Free energy of a spin-3/2 Heisenberg cluster on a 2×3 square grid

Quantum spins a, b, c, d, e, f of size 3/2 have H = ΣJ S·S′ = a·b + b·c + d·e + e·f − (a·d + b·e + c·f). With ħ and Boltzmann's constant 1, bound F = −T ln Z at T = 4.

Bounds are rounded outwards (lower ones down, upper ones up), and the gaps between them come from the printed numbers.

There are 4⁶ = 4096 states. With X = S(S + 1) = 15/4, the means mₙ of Hⁿ over them are m₁ = 0, m₂ = ΣJ²XX′/3 = (4×(15/4)² + 3×(15/4)²)/3 = 525/16 and, with no triangles, m₃ = −ΣJ³XX′/6 = −(4×(15/4)² − 3×(15/4)²)/6 = −75/32. Exact integer traces give the next ones as 830385/256, −166725/256, 2082056205/4096, −1634731245/8192.

Adding angular momenta, b·(a + c) ≥ −6, −a·d ≥ −9/4, −b·e ≥ −9/4, −c·f ≥ −9/4 and e·(d + f) ≥ −6, so H ≥ −75/4. Likewise b·(a + c) ≤ 9/2, −a·d ≤ 15/4, −b·e ≤ 15/4, −c·f ≤ 15/4 and e·(d + f) ≤ 9/2, so H ≤ 81/4.

Z/4096 is the mean over the spectrum of φ(x) = exp(−(1/4)x), whose derivatives alternate in sign. A Gauss, Radau or Lobatto rule replaces the spectrum by a few weighted nodes with the same first K moments. It fixes none, one or both of those two ends as nodes, and the others are the roots of an orthogonal polynomial. By Hermite's remainder it overestimates Z if it has a node at −75/4, and otherwise underestimates it.
K = 2: Radau gives (7/82) φ(−75/4) + (75/82) φ(7/4) ≈ 9.2691 + 0.5905, so F ≥ −42.425.
   Radau gives 0.9259 φ(−175/108) + (175/2362) φ(81/4) ≈ 1.3883 + 0.0005, so F ≤ −34.584.
K = 3: Lobatto gives 0.04860 φ(−75/4) + 0.9131 φ(11/74) + (237/6188) φ(81/4) ≈ 5.277 + 0.880 + 0.0002, so F ≥ −40.542.
   Gauss, from the roots of 112x² + 8x − 3675, gives 0.4968827 φ(−5.764045) + 0.50312 φ(5.6926) ≈ 2.09931 + 0.12123, so F ≤ −36.462.
K = 4: Radau, from the roots of 18960x² − 72608x − 492691, gives 0.017179 φ(−75/4) + 0.63463 φ(−3.5306) + 0.3482 φ(7.360) ≈ 1.8653 + 1.5341 + 0.0553, so F ≥ −38.231.
   Radau, from the roots of 565520x² + 2037376x − 15320275, gives 0.3553 φ(−7.309) + 0.6321 φ(3.706) + 0.01255 φ(81/4) ≈ 2.209 + 0.250 + 8×10⁻⁵, so F ≤ −36.870.
K = 5: Lobatto, from the roots of x² − 0.3540x − 26.50, gives 0.010957 φ(−75/4) + 0.5019 φ(−4.974) + 0.48007 φ(5.328) + 0.0071090 φ(81/4) ≈ 1.190 + 1.740 + 0.127 + 4×10⁻⁵, so F ≥ −37.741.
   Gauss, from the roots of x³ + 0.15814x² − 98.844x − 2.8453, gives 0.16394 φ(−10.007) + 0.66803 φ(−0.028785) + 0.1680 φ(9.878) ≈ 2.0007 + 0.6729 + 0.0142, so F ≤ −37.225.
K = 6: Radau, from the roots of x³ − 5.7065x² − 76.385x + 149.55, gives 0.0057062 φ(−75/4) + 0.28906 φ(−7.383) + 0.6025 φ(1.793) + 0.10276 φ(11.30) ≈ 0.6196 + 1.8306 + 0.3848 + 0.0061, so F ≥ −37.448.
   Radau, from the roots of x³ + 5.30980x² − 80.2844x − 142.407, gives 0.105469 φ(−11.2996) + 0.61197 φ(−1.6497) + 0.27918 φ(7.6395) + 0.003383 φ(81/4) ≈ 1.7781 + 0.9244 + 0.0413 + 2×10⁻⁵, so F ≤ −37.308.

Twenty traces took 14 s. Gaps are relative to −T ln 4096 − F, which is 4.10 at the last row's midpoint, and K = 11 is skipped.
K | F ≥ | F ≤ | gap
6 | −37.448 | −37.308 | 3.4%
7 | −37.397 | −37.355 | 1.0%
8 | −37.3744 | −37.3648 | 0.23%
9 | −37.3710 | −37.3686 | 0.059%
10 | −37.36972 | −37.36927 | 0.011%
12 | −37.369511 | −37.369496 | 0.00037%
13 | −37.3695054 | −37.3695028 | 6.3×10⁻⁵%
For the lower bound at K = 6, the bond-by-bond floor −87/4 gives −37.503, and the floor −17.78 from a certified diagonalization gives −37.433.

The susceptibility has χT = tr M²e^(−H/T)/Z, with M = ΣSᶻ. The same rules bound that trace, on the spectrum weighted by M², and it is divided by the opposite bound on Z. The mean of M² over all states is ΣX/3 = 15/2, that of M²H is (2/9)ΣJXX′ = 25/8, and higher powers of H give 6025/32, 8935/128, 7820275/512, −17240395/2048. With K = 12:
T | F ≥ | F ≤ | χT ≥ | χT ≤
16 | −134.112 | −134.111 | 7.202 | 7.203
8 | −68.599 | −68.598 | 6.748 | 6.749
4 | −37.370 | −37.369 | 5.710 | 5.711
2 | −24.333 | −24.323 | 4.45 | 4.50
1 | −20.29 | −19.95 | 2.89 | 5.65